Bose–Hubbard model on the kagome lattice at fixed chemical potential: moment bootstrap

Each site of the infinite kagome lattice (corner-sharing triangles) holds any number of bosons, n = b†b. A site has 4 neighbours.
H = −Σ_⟨ij⟩ (b_i†b_j + h.c.) + 15 Σ n_i(n_i − 1) − 6 Σ n_i.
Bound e, the lowest energy per site over all particle numbers.

Bounds and proved ranges are rounded outwards (lower ends down, upper ends up). Gaps come from the rounded bounds.

For a first lower bound, dropping (b_i − b_j)†(b_i − b_j) ≥ 0 from every bond leaves 15n(n − 1) − 10n on each site. For n = 0, 1, 2, … this convex function starts 0, −10, 10, 60, so e ≥ −10.

Trial states give the upper bounds −5.999 from a mean-field product with ⟨n⟩ = 1.00 and |⟨b⟩| = 0.001; −6.146 from a product of clusters of 3 sites. A pair gas starts from n = 1 everywhere, with energy −6. Exciting a bond to the normalized first-order correction to its two sites costs Δ = 30, with matrix element τ = 2. Let ψ be the square root of a distribution that excites disjoint bonds with weight y² each, y = 0.065. As ψ ≥ 0 and no off-diagonal element of H is positive, other hops can be dropped, and a bond that is excited with probability w adds at most w(Δ − 2τ/y). The monomer–dimer recursion gives w ≥ 0.004104. With 2 bonds per site that adds at most −0.258, so e ≤ −6.258.

The bootstrap works with the moments of a large periodic lattice's ground state, which stays a ground state when averaged over the space group, complex conjugation and the global phase. Let 1 be a neighbour of site 0, and average over the choices. Then
e = −6⟨n⟩ + 15⟨b†²b²⟩ − 4⟨b₀†b₁⟩.
Minimizing this under constraints that the ground state obeys gives a lower bound. For any operators O, the matrix ⟨O†O′⟩ is positive (positivity), and ⟨[H, O]⟩ = 0 (stationarity). As no O can lower the energy, the matrix G(O, O′) = ½⟨O†[H, O′] + O′†[H, O]⟩ is positive too (stability). For example,
G(b, b) = 6⟨n⟩ − 30⟨b†²b²⟩ + 4⟨b₀†b₁⟩
G(b†, b†) = −6 + 54⟨n⟩ + 30⟨b†²b²⟩ − 4⟨b₀†b₁⟩
G(n, n) = 4⟨b₀†b₁⟩
G(b², b²) = −18⟨b†²b²⟩ − 60⟨b†³b³⟩ + 8⟨b₀†²b₀b₁⟩
G(b†b², b†b²) = −24⟨b†²b²⟩ − 84⟨b†³b³⟩ − 30⟨b†⁴b⁴⟩ + 8⟨b₀†²b₀b₁⟩ + 4⟨b₀†³b₀²b₁⟩
G(b†², b†²) = 36 + 432⟨n⟩ + 378⟨b†²b²⟩ + 60⟨b†³b³⟩ − 16⟨b₀†b₁⟩ − 8⟨b₀†²b₀b₁⟩
G(b, b†b²) = −24⟨b†²b²⟩ − 30⟨b†³b³⟩ + 4⟨b₀†²b₀b₁⟩

The first rung is positivity for the operators 1, b₀², b₀³, and b, b† and n on site 0 and its 4 neighbours. Later rungs add stationarity and stability, which grow with the moments in use, and these groups of operators with their adjoints (not counting any that the first rung has):
hops (8 operators): b_i†b_j, n_j on bonds at site 0
far (44 operators): b within three steps
two-step (28 operators): b_i†b_k for two-step paths that contain site 0, other than the hops
cubics (42 operators): b_i, n_i b_i, n_i b_j, b_i†b_j² on the hops' bonds
pairs (17 operators): b_i², b_i b_j there
quartics (25 operators): b_i†²b_i², b_i†²b_i b_j, n_i n_j there
integers: ⟨O†(n₀ − m)(n₀ − m − 1)O′⟩ is positive, for m = 0…3 and O of degree 2 or less
Each dual certificate is checked in interval arithmetic. Its residual is controlled by a priori bounds ⟨b†ᵏbᵏ⟩ ≤ 1.4, 0.45, 0.12, 0.047, … for k = 1, 2, …, which follow from G(bᵏ, bᵏ) ≥ 0.

Each row keeps the earlier constraints. Where there was a choice, the first column shows the gap that each candidate would leave, and the best was taken. Gaps to −6.258 are relative to the size of the best trial state's retained hopping energy, which is 0.505.
gap if added | added | moments | largest matrix | e ≥ | gap | seconds (other candidates excluded)
– | first rung | 9 | 6 | −10.001 | 741% | 0.02
– | stationarity and stability | 15 | 6 | −10.001 | 741% | 0.02
hops 194%, far 741%, two-step 301%, cubics 43%, pairs 741%, quartics 741%, integers 738%* | cubics | 66 | 26 | −6.475 | 43% | 0.07
hops 43%, far 26%, two-step 43%, pairs 36%, quartics 43%, integers 30% | far | 157 | 48 | −6.391 | 26% | 0.2
hops 26%, two-step 26%, pairs 15%, quartics 26%, integers 14% | integers | 222 | 48 | −6.330 | 14% | 0.4
hops 14%, two-step 14%, pairs 14%, quartics 14% | pairs | 248 | 48 | −6.329 | 14% | 0.9
hops 14%, two-step 14%, quartics 14% | quartics | 279 | 48 | −6.327 | 14% | 0.6
hops 13%, two-step 13% | hops | 773 | 48 | −6.325 | 13% | 3
– | two-step | 861 | 67 | −6.321 | 12% | 4
The last rung has 104 stationarity equations. Its gap is 73% without stability, 17% without far, 17% without cubics, 14%* without quartics, 13% without hops, 13% without two-step, 13% without integers, 13% without stationarity and still 12% without pairs. An asterisk means that the solver stalled short of the optimum, and the entry is the best that was certified with those constraints or some of them.

Some optimal moments of the first and last rungs follow. They are uncertified, and quantities at an optimum use their unrounded values. Extremizing a moment on the last rung, with the energy held below the best trial state's, proves a range for it. A dash marks a first-rung moment that isn't in e, or a range that wasn't calculated.
moment | first rung | last rung | proved range
⟨n⟩ | 1.000 | 0.991 | 0.944 to 1.002
⟨b†²b²⟩ | 0.000 | 0.025 | 0.017 to 0.030
⟨b₀†b₁⟩ | 1.00 | 0.19 | 0.13 to 0.26
⟨n₀n₁⟩ | – | 0.976 | –
⟨b†³b³⟩ | – | 0.0002 | –
At the last optimum, G(b, b†b²)² ≤ G(b, b) G(b†b², b†b²) reads 0.239² ≤ 5.95 × 0.114. The bounds leave open whether the density is exactly 1. Maximizing e under the same constraints, with no trial state, gives e ≤ −6.145. In all, −6.321 ≤ e ≤ −6.258. Fitted to the last rung's moments, the operator A ≈ b₀ + 22.5n₀b₀ − 1.47 Σ_j b_j − 0.008n₀ Σ_j b_j − 1.14 Σ_j n_j b_j has ⟨A†A⟩ = 0.039 before rounding, against 0.99 for its first term alone, so its square is a nearly tight constraint.

With stationarity, stability, cubics, far and integers added, at other chemical potentials:
coefficient of Σ n | e ≥ | trial state's e | ⟨n⟩
3/2 | −0.67 | −0.50 | 0.26 to 0.56
−27/2 | −13.826 | −13.758 | 0.990 to 1.011
−21 | −21.42 | −21.25 | 0.99 to 1.20